Three-index conditions on a few orbitals: H₂AlBH₂ with its H1–B–Al–H3 dihedral at 20°, (6e, 8o)

The model geometry is C2v, with these bond lengths in Å: Al–B 2.12; B–H1, B–H2 1.21; Al–H3, Al–H4 1.60. Angles: H1–B–Al 123°, H3–Al–B 121°. Dihedral: H1–B–Al–H3 90°. From there the two halves turn rigidly about Al–B, until the dihedral H1–B–Al–H3 is 20°. H is the Coulomb Hamiltonian of 6 electrons in the 8 natural orbitals of a ¹A CASSCF/cc-pVDZ solution, with 8 inner orbitals (5 a, 3 b) kept full. This finite model is defined by its integrals in double precision, and its lower bounds say nothing about the continuum.

Orbitals (C2 labels; main atomic weights; outer means beyond the valence shells):
1 (a): σ(Al–H); H3/H4 1s 50%, Al 3s 40%
2 (b): σ(Al–H); H3/H4 1s 62%, Al 3p 37%
3 (a): σ(Al–B); B 2p 38%, Al 3p 29%, B 2s 20%
4 (b): π(Al–B); B 2p 50%, Al 3p 23%, non-valence 25%
5 (a): σ*(Al–B, Al–H); Al 3s 47%, H3/H4 1s 37%
6 (b): σ*(Al–H); Al 3p 53%, H3/H4 1s 34%, non-valence 10%
7 (a): σ*(Al–B); Al 3p 51%, B 2p 14%, non-valence 14%
8 (b): partly outer

The determinant Φ with occupations |22200000⟩ lies at −268.8622 hartree. E is H's lowest singlet eigenvalue, in millihartree (mEh) from there, and −E will be called the correlation energy. On which orbitals must T1 and T2′ be imposed to mend the DQG lower bound?

Energy bounds are rounded outwards (lower ones down, upper ones up). The gaps and percentages that follow come from the printed numbers.

⟨H⟩ is linear in the one- and two-electron density matrices (the moments), so its minimum under conditions that every state obeys is a lower bound, here certified in interval arithmetic. The minimizing moments are called the optimum. With annihilators a, occupations n = a†a and their total N, ⟨B†B⟩ ≥ 0 for any linear combination B of monomials aa (D), a†a† (Q) or a†a (G). For aaa (T1) or a†aa (T2), the three-electron terms cancel in ⟨B†B + BB†⟩ ≥ 0. T2′ is ⟨B†B + CC†⟩ ≥ 0, where C is of type a†aa and B adds single annihilators to it. The moments are spin-invariant, and obey the sum rules ⟨X(N − 6)⟩ = ⟨XS_z⟩ = 0 for X = 1 or a†a.

Full CI (600 ¹A functions) gives a state Ψ with the leading weights |22200000⟩ 0.952, |22020000⟩ 0.015, |11201100⟩ 0.0072, |20202000⟩ 0.0044, |22000020⟩ 0.0032, |22001010⟩ 0.0031 and occupations 1.978, 1.974, 1.950, 0.034, 0.030, 0.016, 0.013, 0.005. Ψ proves E ≤ −52.5726 and is numerically exact, so a lower bound's gap to that is its own slack. DQG gives E ≥ −57.85 in 0.2 s, a gap of 5.2774 mEh, or 10% of the correlation energy.

Restricted to k orbitals, T1 and T2′ are matrices with one row for each operator, or k(2k² − k + 1) spin-adapted rows. The DQG optimum, with (uncertified) occupations 1.974, 1.970, 1.945, 0.037, 0.032, 0.018, 0.015, 0.009, violates them by over 10⁻⁵ on 7 of the 28 pairs, 40 of the 56 triples and 66 of the 70 quadruples of orbitals. An eigenvalue is the least value of a condition's mean square over B with coefficients of norm 1. Each line below adds the conditions on one of the most violated sets to DQG, or on all sets of a size at once, as separate matrices.
orbitals | rows | lowest eigenvalue | E ≥ | DQG gap closed
{2,8} | 14 | −0.0015 | −57.79 | 1.1%
{1,3} | 14 | −0.0012 | −57.81 | 0.8%
{1,2,3} | 48 | −0.0026 | −57.70 | 2.8%
{1,2,7} | 48 | −0.0021 | −57.77 | 1.5%
{2,5,7} | 48 | −0.0018 | −57.79 | 1.1%
{1,2,5,6} | 116 | −0.0045 | −57.44 | 7.8%
{1,2,3,5} | 116 | −0.0037 | −57.54 | 5.9%
{1,2,3,7} | 116 | −0.0031 | −57.59 | 4.9%
{1,2,5,7} | 116 | −0.0030 | −57.63 | 4.2%
all pairs | 392 | – | −57.74 | 2.1%
all triples | 2688 | – | −57.42 | 8.1%
all quadruples | 8120 | – | −56.33 | 29%

Now grow the best of those quadruples, 1, 2 [σ(Al–H)], 5 [σ*(Al–B, Al–H)] and 6 [σ*(Al–H)], by adding each time the orbital that exposes the lowest eigenvalue. The DQG optimum violates T1 on the set. Take B₁ = a₆↓a₅↑a₂↑, B₂ = a₆↑a₅↓a₂↑ and B₃ = a₆↑a₅↑a₂↓ (braces are anticommutators).
rounded mean of | Ψ | DQG
{B₁†, B₁} = n₂↑n₅↑n₆↓ + (1−n₂↑)(1−n₅↑)(1−n₆↓) = 1 − n₂↑ − n₅↑ − n₆↓ + n₂↑n₅↑ + n₂↑n₆↓ + n₅↑n₆↓ | 0.005522 | 0.004689
{B₂†, B₂} = n₂↑n₅↓n₆↑ + (1−n₂↑)(1−n₅↓)(1−n₆↑) | 0.005258 | 0.003300
{B₃†, B₃} = n₂↓n₅↑n₆↑ + (1−n₂↓)(1−n₅↑)(1−n₆↑) | 0.001270 | 0.000204
{B₁†, B₂} = [n₂↑ + (1−n₂↑)]a†₅↑a†₆↓a₆↑a₅↓ = a†₅↑a†₆↓a₆↑a₅↓ | −0.004097 | −0.003734
{B₁†, B₃} = [n₅↑ + (1−n₅↑)]a†₂↑a†₆↓a₆↑a₂↓ = a†₂↑a†₆↓a₆↑a₂↓ | −0.000109 | −0.000638
{B₂†, B₃} = [n₆↑ + (1−n₆↑)]a†₂↑a†₅↓a₅↑a₂↓ = a†₂↑a†₅↓a₅↑a₂↓ | 0.000155 | 0.000751
For B = B₁ + 2B₂ − 3B₃, the last column gives ⟨B†B + BB†⟩ = 0.004689 + 4×0.003300 + 9×0.000204 − 4×0.003734 + 6×0.000638 − 12×0.000751 = −0.000395, against 0.020390 in Ψ.
The DQG optimum violates T2′ on the set. Take B₁ = a†₁↓a₅↓a₂↑ and B₂ = a†₁↓a₆↓a₁↑.
rounded mean of | Ψ | DQG
{B₁†, B₁} = (1−n₁↓)n₂↑n₅↓ + n₁↓(1−n₂↑)(1−n₅↓) = n₁↓ − n₁↓n₂↑ − n₁↓n₅↓ + n₂↑n₅↓ | 0.0061 | 0.0039
{B₂†, B₂} = n₁↑(1−n₁↓)n₆↓ + (1−n₁↑)n₁↓(1−n₆↓) | 0.0051 | 0.0012
{B₁†, B₂} = [(1−n₁↓) + n₁↓]a†₂↑a†₅↓a₆↓a₁↑ = a†₂↑a†₅↓a₆↓a₁↑ | −0.0043 | −0.0036
In the last column the cross term's size exceeds the Cauchy–Schwarz limit √(0.0039×0.0012) = 0.0022. For B = B₁ + B₂, ⟨B†B + BB†⟩ = 0.0039 + 0.0012 − 2×0.0036 = −0.0021, against 0.0026 in Ψ. With 116 rows on {1,2,5,6} (0.2 s), E ≥ −57.44: 7.8% of the DQG gap is closed.

Adding orbital 3, 4, 7 or 8 would expose an eigenvalue of −0.0030, −0.0041, −0.0035 or −0.0022, so 4 [π(Al–B)] is next. The previous optimum violates T2′ on the enlarged set. Take B₁ = n₄↑a₁↑, B₂ = n₄↓a₁↑, B₃ = a†₄↓a₅↓a₄↑ and B₄ = a†₄↓a₄↑a₁↓.
rounded mean of | Ψ | optimum
{B₁†, B₁} = n₁↑n₄↑ + (1−n₁↑)n₄↑ = n₄↑ | 0.01695 | 0.01849
{B₂†, B₂} = n₁↑n₄↓ + (1−n₁↑)n₄↓ | 0.01695 | 0.01849
{B₃†, B₃} = n₄↑(1−n₄↓)n₅↓ + (1−n₄↑)n₄↓(1−n₅↓) | 0.00157 | 0.00079
{B₄†, B₄} = n₁↓n₄↑(1−n₄↓) + (1−n₁↓)(1−n₄↑)n₄↓ | 0.00128 | 0.00079
{B₁†, B₂} = n₁↑n₄↑n₄↓ + (1−n₁↑)n₄↑n₄↓ = n₄↑n₄↓ | 0.01569 | 0.01723
{B₁†, B₃} = a†₄↓a₅↓a₄↑a†₁↑a†₄↑a₄↑ = −a†₁↑a†₄↓a₅↓a₄↑ | 0.00001 | 0.00075
{B₁†, B₄} = a†₄↓a₄↑a₁↓a†₁↑a†₄↑a₄↑ = −a†₁↑a†₄↓a₄↑a₁↓ | 0.00003 | −0.00047
{B₂†, B₃} = a†₁↑a†₄↓a₄↓a†₄↓a₅↓a₄↑ = a†₁↑a†₄↓a₅↓a₄↑ | −0.00001 | −0.00075
{B₂†, B₄} = a†₁↑a†₄↓a₄↓a†₄↓a₄↑a₁↓ = a†₁↑a†₄↓a₄↑a₁↓ | −0.00003 | 0.00047
{B₃†, B₄} = −[n₄↑(1−n₄↓) − (1−n₄↑)n₄↓]a†₅↓a₁↓ = −(n₄↑ − n₄↓)a†₅↓a₁↓ | 0.00001 | 0.00075
For B = B₁ − B₂ − B₃ + B₄, the last column gives ⟨B†B + BB†⟩ = 0.01849 + 0.01849 + 0.00079 + 0.00079 − 2×0.01723 − 2×0.00075 − 2×0.00047 − 2×0.00075 − 2×0.00047 − 2×0.00075 = −0.00228, against 0.00543 in Ψ. With 230 rows on {1,2,4,5,6} (0.3 s), E ≥ −57.16: 13% of the DQG gap is closed.

Adding orbital 3, 7 or 8 would expose an eigenvalue of −0.0040, −0.0040 or −0.0023, so 7 [σ*(Al–B)] is next. The previous optimum violates T1 on the enlarged set. Take B₁ = a₇↑a₆↑a₅↑, B₂ = a₇↑a₅↑a₄↑, B₃ = a₇↑a₂↑a₁↑ and B₄ = a₅↑a₂↑a₁↑.
rounded mean of | Ψ | optimum
{B₁†, B₁} = n₅↑n₆↑n₇↑ + (1−n₅↑)(1−n₆↑)(1−n₇↑) = 1 − n₅↑ − n₆↑ − n₇↑ + n₅↑n₆↑ + n₅↑n₇↑ + n₆↑n₇↑ | 0.97093 | 0.97345
{B₂†, B₂} = n₄↑n₅↑n₇↑ + (1−n₄↑)(1−n₅↑)(1−n₇↑) | 0.96200 | 0.96380
{B₃†, B₃} = n₁↑n₂↑n₇↑ + (1−n₁↑)(1−n₂↑)(1−n₇↑) | 0.00505 | 0.00321
{B₄†, B₄} = n₁↑n₂↑n₅↑ + (1−n₁↑)(1−n₂↑)(1−n₅↑) | 0.00329 | 0.00229
{B₁†, B₂} = −[n₅↑n₇↑ − (1−n₅↑)(1−n₇↑)]a†₆↑a₄↑ = (1 − n₅↑ − n₇↑)a†₆↑a₄↑ | −0.00003 | −0.00097
{B₁†, B₃} = [n₇↑ + (1−n₇↑)]a†₅↑a†₆↑a₂↑a₁↑ = a†₅↑a†₆↑a₂↑a₁↑ | −0.00266 | −0.00660
{B₁†, B₄} = [n₅↑ + (1−n₅↑)]a†₆↑a†₇↑a₂↑a₁↑ = a†₆↑a†₇↑a₂↑a₁↑ | −0.00229 | −0.00977
{B₂†, B₃} = [n₇↑ + (1−n₇↑)]a†₄↑a†₅↑a₂↑a₁↑ = a†₄↑a†₅↑a₂↑a₁↑ | −0.00040 | 0.00141
{B₂†, B₄} = −[n₅↑ + (1−n₅↑)]a†₄↑a†₇↑a₂↑a₁↑ = −a†₄↑a†₇↑a₂↑a₁↑ | 0.00156 | 0.01432
{B₃†, B₄} = [n₁↑n₂↑ − (1−n₁↑)(1−n₂↑)]a†₇↑a₅↑ = −(1 − n₁↑ − n₂↑)a†₇↑a₅↑ | −0.00343 | −0.00259
For B = B₁ − B₂ + 35B₃ + 43B₄, the last column gives ⟨B†B + BB†⟩ = 0.97345 + 0.96380 + 1225×0.00321 + 1849×0.00229 + 2×0.00097 − 70×0.00660 − 86×0.00977 − 70×0.00141 − 86×0.01432 − 3010×0.00259 = −0.32269, against 3.38885 in Ψ.
The previous optimum violates T2′ on the enlarged set. Take B₁ = a†₄↓a₇↑a₅↑, B₂ = a†₅↓a₇↑a₄↑ and B₃ = a†₇↓a₇↑a₄↑.
rounded mean of | Ψ | optimum
{B₁†, B₁} = (1−n₄↓)n₅↑n₇↑ + n₄↓(1−n₅↑)(1−n₇↑) = n₄↓ − n₄↓n₅↑ − n₄↓n₇↑ + n₅↑n₇↑ | 0.01647 | 0.01582
{B₂†, B₂} = n₄↑(1−n₅↓)n₇↑ + (1−n₄↑)n₅↓(1−n₇↑) | 0.01221 | 0.00919
{B₃†, B₃} = n₄↑n₇↑(1−n₇↓) + (1−n₄↑)(1−n₇↑)n₇↓ | 0.00277 | 0.00228
{B₁†, B₂} = −[n₇↑ + (1−n₇↑)]a†₅↑a†₅↓a₄↓a₄↑ = −a†₅↑a†₅↓a₄↓a₄↑ | −0.00452 | −0.00417
{B₁†, B₃} = −[n₇↑ + (1−n₇↑)]a†₅↑a†₇↓a₄↓a₄↑ = −a†₅↑a†₇↓a₄↓a₄↑ | 0.00498 | 0.00593
{B₂†, B₃} = −[n₄↑n₇↑ − (1−n₄↑)(1−n₇↑)]a†₇↓a₅↓ = (1 − n₄↑ − n₇↑)a†₇↓a₅↓ | 0.00185 | 0.00114
For B = B₁ + B₂ − 2B₃, the last column gives ⟨B†B + BB†⟩ = 0.01582 + 0.00919 + 4×0.00228 − 2×0.00417 − 4×0.00593 − 4×0.00114 = −0.00249, against 0.00340 in Ψ. With 402 rows on {1,2,4,5,6,7} (0.5 s), E ≥ −56.04: 34% of the DQG gap is closed.

Adding orbital 3 or 8 would expose an eigenvalue of −0.0064 or −0.0024, so 3 [σ(Al–B)] is next. The previous optimum violates T1 on the enlarged set. Take B₁ = a₇↓a₂↑a₁↑, B₂ = a₅↓a₃↑a₂↑ and B₃ = a₅↓a₂↑a₁↑.
rounded mean of | Ψ | optimum
{B₁†, B₁} = n₁↑n₂↑n₇↓ + (1−n₁↑)(1−n₂↑)(1−n₇↓) = 1 − n₁↑ − n₂↑ − n₇↓ + n₁↑n₂↑ + n₁↑n₇↓ + n₂↑n₇↓ | 0.00511 | 0.00552
{B₂†, B₂} = n₂↑n₃↑n₅↓ + (1−n₂↑)(1−n₃↑)(1−n₅↓) | 0.00442 | 0.00417
{B₃†, B₃} = n₁↑n₂↑n₅↓ + (1−n₁↑)(1−n₂↑)(1−n₅↓) | 0.00348 | 0.00312
{B₁†, B₂} = −[n₂↑ + (1−n₂↑)]a†₁↑a†₇↓a₅↓a₃↑ = −a†₁↑a†₇↓a₅↓a₃↑ | −0.00071 | 0.00024
{B₁†, B₃} = [n₁↑n₂↑ − (1−n₁↑)(1−n₂↑)]a†₇↓a₅↓ = −(1 − n₁↑ − n₂↑)a†₇↓a₅↓ | −0.00341 | −0.00286
{B₂†, B₃} = −[n₂↑n₅↓ − (1−n₂↑)(1−n₅↓)]a†₃↑a₁↑ = (1 − n₂↑ − n₅↓)a†₃↑a₁↑ | −0.00157 | −0.00335
For B = B₁ + B₂ + 2B₃, the last column gives ⟨B†B + BB†⟩ = 0.00552 + 0.00417 + 4×0.00312 + 2×0.00024 − 4×0.00286 − 4×0.00335 = −0.00219, against 0.00211 in Ψ.
The previous optimum violates T2′ on the enlarged set. Take B₁ = a†₂↓a₃↑a₁↑, B₂ = a†₁↓a₃↑a₂↑ and B₃ = a†₃↓a₃↑a₂↑.
rounded mean of | Ψ | optimum
{B₁†, B₁} = n₁↑(1−n₂↓)n₃↑ + (1−n₁↑)n₂↓(1−n₃↑) = n₂↓ − n₁↑n₂↓ + n₁↑n₃↑ − n₂↓n₃↑ | 0.0081 | 0.0072
{B₂†, B₂} = (1−n₁↓)n₂↑n₃↑ + n₁↓(1−n₂↑)(1−n₃↑) | 0.0059 | 0.0054
{B₃†, B₃} = n₂↑n₃↑(1−n₃↓) + (1−n₂↑)(1−n₃↑)n₃↓ | 0.0012 | 0.0011
{B₁†, B₂} = −[n₃↑ + (1−n₃↑)]a†₁↑a†₁↓a₂↓a₂↑ = −a†₁↑a†₁↓a₂↓a₂↑ | −0.0058 | −0.0059
{B₁†, B₃} = −[n₃↑ + (1−n₃↑)]a†₁↑a†₃↓a₂↓a₂↑ = −a†₁↑a†₃↓a₂↓a₂↑ | 0.0016 | 0.0011
{B₂†, B₃} = −[n₂↑n₃↑ − (1−n₂↑)(1−n₃↑)]a†₃↓a₁↓ = (1 − n₂↑ − n₃↑)a†₃↓a₁↓ | −0.0010 | −0.0027
For B = B₁ + 2B₂ + 2B₃, the last column gives ⟨B†B + BB†⟩ = 0.0072 + 4×0.0054 + 4×0.0011 − 4×0.0059 + 4×0.0011 − 8×0.0027 = −0.0076, against 0.0117 in Ψ. With 644 rows on {1,2,3,4,5,6,7} (1.3 s), E ≥ −53.825: 76% of the DQG gap is closed.

Orbital 8 [partly outer] comes last. With 968 rows on {1,2,3,4,5,6,7,8} (3.8 s), E ≥ −52.6360: 99% of the DQG gap is closed, and 0.0634 mEh (0.12% of the correlation energy) is left.

Leaving one orbital out loses part of the full gain, from DQG to T1 and T2′ on all orbitals:
orbital | occupation in Ψ | E ≥ | share of the full gain lost
1 [σ(Al–H)] | 1.978 | −55.76 | 60%
2 [σ(Al–H)] | 1.974 | −55.12 | 48%
3 [σ(Al–B)] | 1.950 | −55.24 | 50%
4 [π(Al–B)] | 0.034 | −54.78 | 41%
5 [σ*(Al–B, Al–H)] | 0.030 | −55.93 | 63%
6 [σ*(Al–H)] | 0.016 | −54.97 | 45%
7 [σ*(Al–B)] | 0.013 | −55.09 | 47%
8 [partly outer] | 0.005 | −53.825 | 23%

So 7 of the 8 orbitals, with 67% of the rows, bring 77% of what all 8 gain.